An angle-dependent inverse-square term in three dimensions

(a) In polar coordinates in three dimensions, let K = −∇² + 16r² + V(θ)/r² with V = 2 + (1/2) cos θ (ħ²/2m = 1). Decide whether K is bounded below on states with L_z = 2, and if so enclose its lowest energy E₀ there.
(b) As in (a), with V = 2 + 2 cos θ.
(c) As in (a), with V = 2 + 4 cos θ.

Bounds are rounded outwards (lower ones down, upper ones up). Gaps and percentages come from the rounded numbers as printed.

(a) Let Λ be the lowest level with L_z = 2 of the angular operator H = L² + V. The radial problem has Λ/r², so by Hardy's inequality K is bounded below in this sector if Λ > −1/4, and not if Λ < −1/4. Writing ψ = f(θ) sin²θ e^(2iϕ) turns H into −Δ + V on f, where Δf = f″ + 5f′ cot θ, with weight sin⁵θ, and V gains the constant 6. With c = cos θ ∈ [−1, 1] and the constant 6 included, V = c/2 + 8.

For real W(θ), integrating ‖f′ + Wf‖² by parts gives H = A†A + U, with A = d/dθ + W and U = V + div W − W², where div W = W′ + 5W cot θ. As A†A ≥ 0, Λ ≥ inf U, and a number lies under U if the difference can be written with no negative term. With W = a sin θ, U = a²c² + (6a + 1/2)c + 8 − a², and inf U is largest near a = −0.0833. For W = −(1/12) sin θ,
  div W = −c/2 and W² = 1/144 − c²/144
  U = c²/144 + 1151/144
  U − 1151/144 = c²/144 ≥ 0
so Λ ≥ 1151/144 > 7.9930.

Take f = 1 − c/8, so that f′ = (1/8) sin θ. Averaging over the normalized measure, ⟨cⁿ⁺²⟩/⟨cⁿ⟩ = (n + 1)/(n + 7) and odd moments vanish, so ⟨c²⟩ = 1/7. Then
  norm = ⟨c²/64 − c/4 + 1⟩ = 1/448 + 1 = 449/448
  kinetic = ⟨−c²/64 + 1/64⟩ = −1/448 + 1/64 = 3/224
  potential = ⟨c³/128 − 3c/2 + 8⟩ = 8
and Λ ≤ (3/224 + 8)/(449/448) = 3590/449 < 7.9956.

So K is bounded below in this sector. Its Friedrichs extension has E₀ = 8(1 + √(Λ + 1/4)), which increases with Λ: E₀ ≥ 8(1 + √(1187/144)) = 8 + 2√1187/3 > 30.9685 and E₀ ≤ 8(1 + √(14809/1796)) < 30.9721.

So 30.9685 ≤ E₀ ≤ 30.9721, a gap of 0.012% of E₀ itself. Numerically (uncertified) E₀ ≈ 30.96996. On the same scale the lower bound misses it by 0.0047%, and the upper by 0.0069%.

(b) With c = cos θ ∈ [−1, 1] and the constant 6 included, V = 2c + 8.

With W = a sin θ, U = a²c² + (6a + 2)c + 8 − a², and inf U is largest near a = −0.329. For W = −(1/3) sin θ,
  div W = −2c and W² = 1/9 − c²/9
  U = c²/9 + 71/9
  U − 71/9 = c²/9 ≥ 0
so Λ ≥ 71/9 > 7.8888.

Take f = 1 − c/3, so that f′ = (1/3) sin θ. Averaging over the normalized measure, ⟨cⁿ⁺²⟩/⟨cⁿ⟩ = (n + 1)/(n + 7) and odd moments vanish, so ⟨c²⟩ = 1/7. Then
  norm = ⟨c²/9 − 2c/3 + 1⟩ = 1/63 + 1 = 64/63
  kinetic = ⟨−c²/9 + 1/9⟩ = −1/63 + 1/9 = 2/21
  potential = ⟨2c³/9 − 4c²/9 − 10c/3 + 8⟩ = −4/63 + 8 = 500/63
and Λ ≤ (2/21 + 500/63)/(64/63) = 253/32 < 7.9063.

So K is bounded below in this sector. Its Friedrichs extension has E₀ = 8(1 + √(Λ + 1/4)), which increases with Λ: E₀ ≥ 8(1 + √(293/36)) = 8 + 4√293/3 > 30.8229 and E₀ ≤ 8(1 + √(261/32)) = 8 + 3√58 < 30.8474.

So 30.8229 ≤ E₀ ≤ 30.8474, a gap of 0.079% of E₀ itself. Numerically (uncertified) E₀ ≈ 30.84613. On the same scale the lower bound misses it by 0.075%, and the upper by 0.0041%.

(c) With c = cos θ ∈ [−1, 1] and the constant 6 included, V = 4c + 8.

With W = a sin θ, U = a²c² + (6a + 4)c + 8 − a², and inf U is largest near a = −0.639. For W = −(5/8) sin θ,
  div W = −15c/4 and W² = 25/64 − 25c²/64
  U = 25c²/64 + c/4 + 487/64
  U − 227/30 = 25c²/64 + c/4 + 41/960 = (25/64)(c + 8/25)² + 13/4800 ≥ 0
so Λ ≥ 227/30 > 7.5666.

Take f = 1 − 2c/3 + c²/4, so that f′ = (2/3 − c/2) sin θ. Averaging over the normalized measure, ⟨cⁿ⁺²⟩/⟨cⁿ⟩ = (n + 1)/(n + 7) and odd moments vanish, so ⟨c²⟩ = 1/7 and ⟨c⁴⟩ = 1/21. Then
  norm = ⟨c⁴/16 − c³/3 + 17c²/18 − 4c/3 + 1⟩ = 1/336 + 17/126 + 1 = 1147/1008
  kinetic = ⟨−c⁴/4 + 2c³/3 − 7c²/36 − 2c/3 + 4/9⟩ = −1/84 − 1/36 + 4/9 = 17/42
  potential = ⟨c⁵/4 − 5c⁴/6 + 10c³/9 + 20c²/9 − 20c/3 + 8⟩ = −5/126 + 20/63 + 8 = 149/18
and Λ ≤ (17/42 + 149/18)/(1147/1008) = 8752/1147 < 7.6304.

So K is bounded below in this sector. Its Friedrichs extension has E₀ = 8(1 + √(Λ + 1/4)), which increases with Λ: E₀ ≥ 8(1 + √(469/60)) = 8 + 4√7035/15 > 30.3666 and E₀ ≤ 8(1 + √(36155/4588)) < 30.4576.

So 30.3666 ≤ E₀ ≤ 30.4576, a gap of 0.30% of E₀ itself. Numerically (uncertified) E₀ ≈ 30.45531. On the same scale the lower bound misses it by 0.29%, and the upper by 0.0075%.